Squares of spin sums for a Heisenberg magnet on a graph of seven sites and eleven bonds

Site i has spin sᵢ and spin vector Sᵢ (ħ = 1). Enclose the lowest eigenvalue E₀ of
  (a) H = S₁·S₂ + S₁·S₃ + S₂·S₄ + S₂·S₅ + S₃·S₄ + S₃·S₆ + S₃·S₇ + S₄·S₅ + S₅·S₆ + S₅·S₇ + S₆·S₇, with all spins 3/2
  (b) H = 3S₁·S₂ − S₁·S₃ − S₂·S₄ + 2S₂·S₅ − S₃·S₄ + 3S₃·S₆ + 3S₃·S₇ + 3S₄·S₅ + 2S₅·S₆ + 2S₅·S₇ + 3S₆·S₇, with all spins 2

Bounds are rounded outwards (lower ones down, upper ones up). Percentages come from the rounded numbers as printed, and those for product states are rounded up.

(a) Each Sᵢ² is a number, so any diagonal may be added to the matrix of couplings. The diagonal (3/2, 3/2, 4, 3, 5/2, 1, 1) makes it positive semidefinite:
  2H + (3/2)S₁² + (3/2)S₂² + 4S₃² + 3S₄² + (5/2)S₅² + S₆² + S₇² = (1/6)(3S₁ + 2S₂ + 2S₃)² + (S₃ + S₅ + S₆ + S₇)² + (1/3)(S₂ + S₃ + 3S₄ + S₅)² + (1/18)(3S₂ − 6S₃ + 4S₅)² + (5/18)S₅².
So E₀ ≥ −[(3/2)·(15/4) + (3/2)·(15/4) + 4·(15/4) + 3·(15/4) + (5/2)·(15/4) + 15/4 + 15/4]/2 = −435/16 = −27.1875. Not every square can vanish:
  (3S₁ + 2S₂ + 2S₃)² ≥ 15/4. With A = S₁ and B = S₂ + S₃ it equals 6(A + B)² + 3A² − 2B², which is least when A + B, A and B have the spins 1/2, 3/2 and 2.
  (S₂ + S₃ + 3S₄ + S₅)² ≥ 9. With A = S₂ + S₃ + S₅ and B = S₄ it equals 3(A + B)² − 2A² + 6B², which is least when the spins are 2, 7/2 and 3/2.
  S₅² ≥ 15/4, as its spin is at least 3/2.
This adds [(1/6)·(15/4) + (1/3)·9 + (5/18)·(15/4)]/2, and E₀ ≥ −1193/48 ≥ −24.8542.

For an upper bound, take coherent spins in a plane, with sites 1 to 7 at 0°, 180°, 180°, 0°, 180°, 0°, 0°. Each bond gives its coupling times sᵢsⱼ times a cosine. Leaving out any zeros, ⟨H⟩ = (9/4)·(−1) + (9/4)·(−1) + (9/4)·(−1) + 9/4 + (9/4)·(−1) + (9/4)·(−1) + (9/4)·(−1) + (9/4)·(−1) + (9/4)·(−1) + (9/4)·(−1) + 9/4 = −63/4 = −15.75. For classical vectors of lengths sᵢ the same identity gives H ≥ −261/16, so no product state is more than 3.6% deeper.

To do better, take the state with
  S₁ + S₄ + S₆ + S₇ (spin 6) and S₂ + S₃ + S₅ (spin 9/2) coupled to spin 3/2 up, with scalar product −63/2 and ⟨S₁ᶻ⟩ = ⟨S₄ᶻ⟩ = ⟨S₆ᶻ⟩ = ⟨S₇ᶻ⟩ = 21/20, ⟨S₂ᶻ⟩ = ⟨S₃ᶻ⟩ = ⟨S₅ᶻ⟩ = −9/10
In a group of sites at its largest spin p, Sᵢ acts as sᵢ/p times the group's spin, and an inner bond gives sᵢsⱼ. The moments follow from a rule: if spins p and q are coupled to total spin S with Sᶻ = S, the first has the mean z component [S(S+1) + p(p+1) − q(q+1)]/(2S + 2). This gives ⟨H⟩ = −21/8 − 21/8 − 21/8 + 9/4 − 21/8 − 21/8 − 21/8 − 21/8 − 21/8 − 21/8 + 9/4 = −153/8 = −19.125.

Hence −24.8542 ≤ E₀ ≤ −19.125, a gap of 30% of the trial energy's depth below the spectrum's mean (at 0). Numerically (uncertified) E₀ ≈ −20.2772, so the lower bound has 80% of the slack.

(b) The diagonal (4, 6, 5, 3, 17/2, 3, 3) makes the couplings positive semidefinite:
  2H + 4S₁² + 6S₂² + 5S₃² + 3S₄² + (17/2)S₅² + 3S₆² + 3S₇² = (1/4)(4S₁ + 3S₂ − S₃)² + (1/3)(−S₂ − S₃ + 3S₄ + 3S₅)² + (1/492)(41S₂ + 5S₃ + 36S₅)² + (1/3)(3S₃ + 2S₅ + 3S₆ + 3S₇)² + (56/41)(S₃ − S₅)² + (1/6)S₅².
So E₀ ≥ −[4·6 + 6·6 + 5·6 + 3·6 + (17/2)·6 + 3·6 + 3·6]/2 = −195/2 = −97.5. Also
  (3S₃ + 2S₅ + 3S₆ + 3S₇)² ≥ 6. With A = S₃ + S₆ + S₇ and B = S₅ it equals 6(A + B)² + 3A² − 2B², which is least when the spins are 1, 1 and 2.
  (S₃ − S₅)² ≥ 4. With A = S₃ and B = S₅ it equals −(A + B)² + 2A² + 2B², which is least when the spins are 4, 2 and 2.
  S₅² ≥ 6, as its spin is at least 2.
This adds [(1/3)·6 + (56/41)·4 + (1/6)·6]/2, and E₀ ≥ −3824/41 ≥ −93.2683.

For an upper bound, take coherent spins in a plane, with sites 1 to 7 at 0°, 180°, 0°, 180°, 0°, 210°, 150°. Then ⟨H⟩ = 12·(−1) − 4 − 4 + 8·(−1) − 4·(−1) + 12·(−√3/2) + 12·(−√3/2) + 12·(−1) + 8·(−√3/2) + 8·(−√3/2) + 12·(1/2) = −30 − 20√3 ≤ −64.6410. For classical vectors the same identity gives H ≥ −65, so no product state is more than 0.6% deeper.

To do better, take the state with
  S₂ + S₄ + S₆ + S₇ (spin 8) and S₃ + S₅ (spin 4) coupled to spin 4 up, with scalar product −36 and ⟨S₂ᶻ⟩ = ⟨S₄ᶻ⟩ = ⟨S₆ᶻ⟩ = ⟨S₇ᶻ⟩ = 9/5, ⟨S₃ᶻ⟩ = ⟨S₅ᶻ⟩ = −8/5
  S₁ᶻ = −2
A bond between separate factors of the state gives ⟨Sᵢᶻ⟩⟨Sⱼᶻ⟩. This gives ⟨H⟩ = 3·(−2)·(9/5) − (−2)·(−8/5) − 4 + 2·(−9/2) + 9/2 + 3·(−9/2) + 3·(−9/2) + 3·(−9/2) + 2·(−9/2) + 2·(−9/2) + 3·4 = −69.

Hence −93.2683 ≤ E₀ ≤ −69, a gap of 35% of the trial energy's depth below the spectrum's mean (at 0).